Temple and Lehmann bounds for a hybrid string potential for bottom–charm mesons in the p wave

In the continuum in three dimensions, H = −0.4∇² + V(r), in GeV and GeV⁻¹, for a reduced mass of 1.25, with V(r) = √(1.25 + 0.04r²) + 0.05/r. Bound the lowest level E with ℓ = 1, using N-term polynomials in r times r² e^(−0.7r) or in r² times r² e^(−0.09r²) as reduced radial functions. Errors are relative to the kinetic energy.

Bounds are rounded outwards (lower ones down, upper ones up), and Temple's parameter ρ is rounded down. Errors and the gap come from the printed numbers.

Temple's bound, E ≥ ⟨H⟩ − σ²/(ρ − ⟨H⟩) with σ² = ⟨H²⟩ − ⟨H⟩², follows from (H − E)(H − ρ) ≥ 0. It needs a ρ above ⟨H⟩ and no higher than the rest of this sector's spectrum. Interval arithmetic shows V + 0.8/r² ≥ 3.84057 + 0.0047432/sinh²(0.077r) − 2.692809504 sech²(0.077r). That Pöschl–Teller potential, a constant plus 0.4[α²s(s − 1)/sinh²(αr) − α²b(b + 1) sech²(αr)] with α = 0.077, s = 2 and b = 33.2, adds 0.4[−α²(b − s − 2n)²] to that constant for n nodes. It therefore has its second level at 3.84057 + 0.4[−(0.077·29.2)²] ≈ 1.8184, so take ρ = 1.81. For reference, node counting gives 1.533609329 < E < 1.533609331, with a kinetic energy near 0.185. The tables give the N-term Ritz upper bound, that state's variance and Temple bound, and Lehmann's lower bound. Brackets give errors from the middle of the node count's interval.

For u = r² e^(−0.7r), Hu/u = 1.17/r − 0.196 + √(1.25 + 0.04r²). ⟨1/r⟩ = 7/20 = 0.35 and ⟨√(1.25 + 0.04r²)⟩ ≈ 1.35175, so ⟨H⟩ ≈ 1.56525. The square is 1.3689/r² − 0.45864/r + 1.288416 + 0.04r² + 2.34√(1.25 + 0.04r²)/r − 0.392√(1.25 + 0.04r²), so ⟨H²⟩ ≈ 0.22359 − 0.16052 + 1.28842 + 0.61224 + 1.04757 − 0.52989 ≈ 2.48141 and σ² ≈ 0.03140. Temple subtracts 0.03140/0.2447 ≈ 0.1283.
With u normalized and ru added, the matrices of 1, H and H² are S ≈ [[1, 3.57143], [3.57143, 15.3061]], H ≈ [[1.56525, 5.59188], [5.59188, 24.9172]] and G ≈ [[2.48141, 8.80276], [8.80276, 41.1394]]. From the unrounded entries, Ritz's equation is λ² − 3.50177λ + 3.03113 ≈ 0. Lehmann's bound, the best Temple bound in the span, is the root below ρ of det(G − ρH − λ(H − ρS)), here λ² − 4.44440λ + 4.37494 ≈ 0.
N | Ritz | its σ² | its Temple bound | Lehmann
1 | 1.5653 (17%) | 0.0314 | 1.436 (53%) | 1.436 (53%)
2 | 1.5653 (17%) | 0.0316 | 1.436 (53%) | 1.471 (34%)
3 | 1.5411 (4.0%) | 0.00633 | 1.517 (9.0%) | 1.5248 (4.8%)
4 | 1.5355 (1.0%) | 0.00476 | 1.518 (8.4%) | 1.5274 (3.4%)
6 | 1.53417 (0.30%) | 0.000945 | 1.5307 (1.6%) | 1.5326 (0.55%)
8 | 1.533695 (0.046%) | 0.000418 | 1.5321 (0.82%) | 1.53311 (0.27%)
At N = 8 (1.9 s), the Ritz state's innermost 1% of probability carries 76% of σ², and its outermost 1% carries 8%.

For u = r² e^(−0.09r²), Hu/u = 0.05/r + 0.36 − 0.01296r² + √(1.25 + 0.04r²). ⟨1/r⟩ = 0.4√2/√π ≈ 0.319153824, ⟨r²⟩ = 125/9 ≈ 13.8888889 and ⟨√(1.25 + 0.04r²)⟩ ≈ 1.33784223, so ⟨H⟩ ≈ 1.53379992. The square is 0.0025/r² + 0.036/r + 1.3796 − 0.001296r + 0.0306688r² + 0.0001679616r⁴ + 0.1√(1.25 + 0.04r²)/r + 0.72√(1.25 + 0.04r²) − 0.02592r²√(1.25 + 0.04r²), so ⟨H²⟩ ≈ 0.000300000 + 0.011489538 + 1.379600000 − 0.004595815 + 0.425955556 + 0.045360000 + 0.041381233 + 0.963246403 − 0.510119165 ≈ 2.35261775 and σ² ≈ 0.00007556. Temple subtracts 0.00007556/0.2762 ≈ 0.0002736.
Adding r²u gives S ≈ [[1, 13.8889], [13.8889, 270.062]], H ≈ [[1.5338, 21.3578], [21.3578, 437.889]] and G ≈ [[2.35262, 32.8601], [32.8601, 714.763]]. From the unrounded entries, Ritz's equation is λ² − 3.35452028λ + 2.79258146 ≈ 0. Lehmann's is λ² − 3.36981912λ + 2.81600621 ≈ 0.
N | Ritz | its σ² | its Temple bound | Lehmann
1 | 1.53380 (0.10%) | 0.0000756 | 1.533526 (0.045%) | 1.533526 (0.045%)
2 | 1.5336631 (0.029%) | 0.0000353 | 1.533535 (0.040%) | 1.533535 (0.040%)
3 | 1.5336132 (0.0021%) | 7.42×10⁻⁶ | 1.533586 (0.013%) | 1.533586 (0.013%)
4 | 1.5336128 (0.0019%) | 7.01×10⁻⁶ | 1.533587 (0.012%) | 1.533587 (0.012%)
6 | 1.5336111 (0.00096%) | 4.82×10⁻⁶ | 1.533593 (0.0088%) | 1.533593 (0.0088%)
8 | 1.53361020 (0.00047%) | 3.23×10⁻⁶ | 1.533598 (0.0061%) | 1.533598 (0.0061%)
At N = 8 (1.7 s), the Ritz state's innermost 1% of probability carries 74% of σ², and its outermost 1% carries 5%. The node count's ρ = 1.82 would take Lehmann's bound to 1.5335995 (0.0053%).

With ρ = 1.81, the tables give at best 1.533598 ≤ E ≤ 1.53361020, a gap of 0.0066%.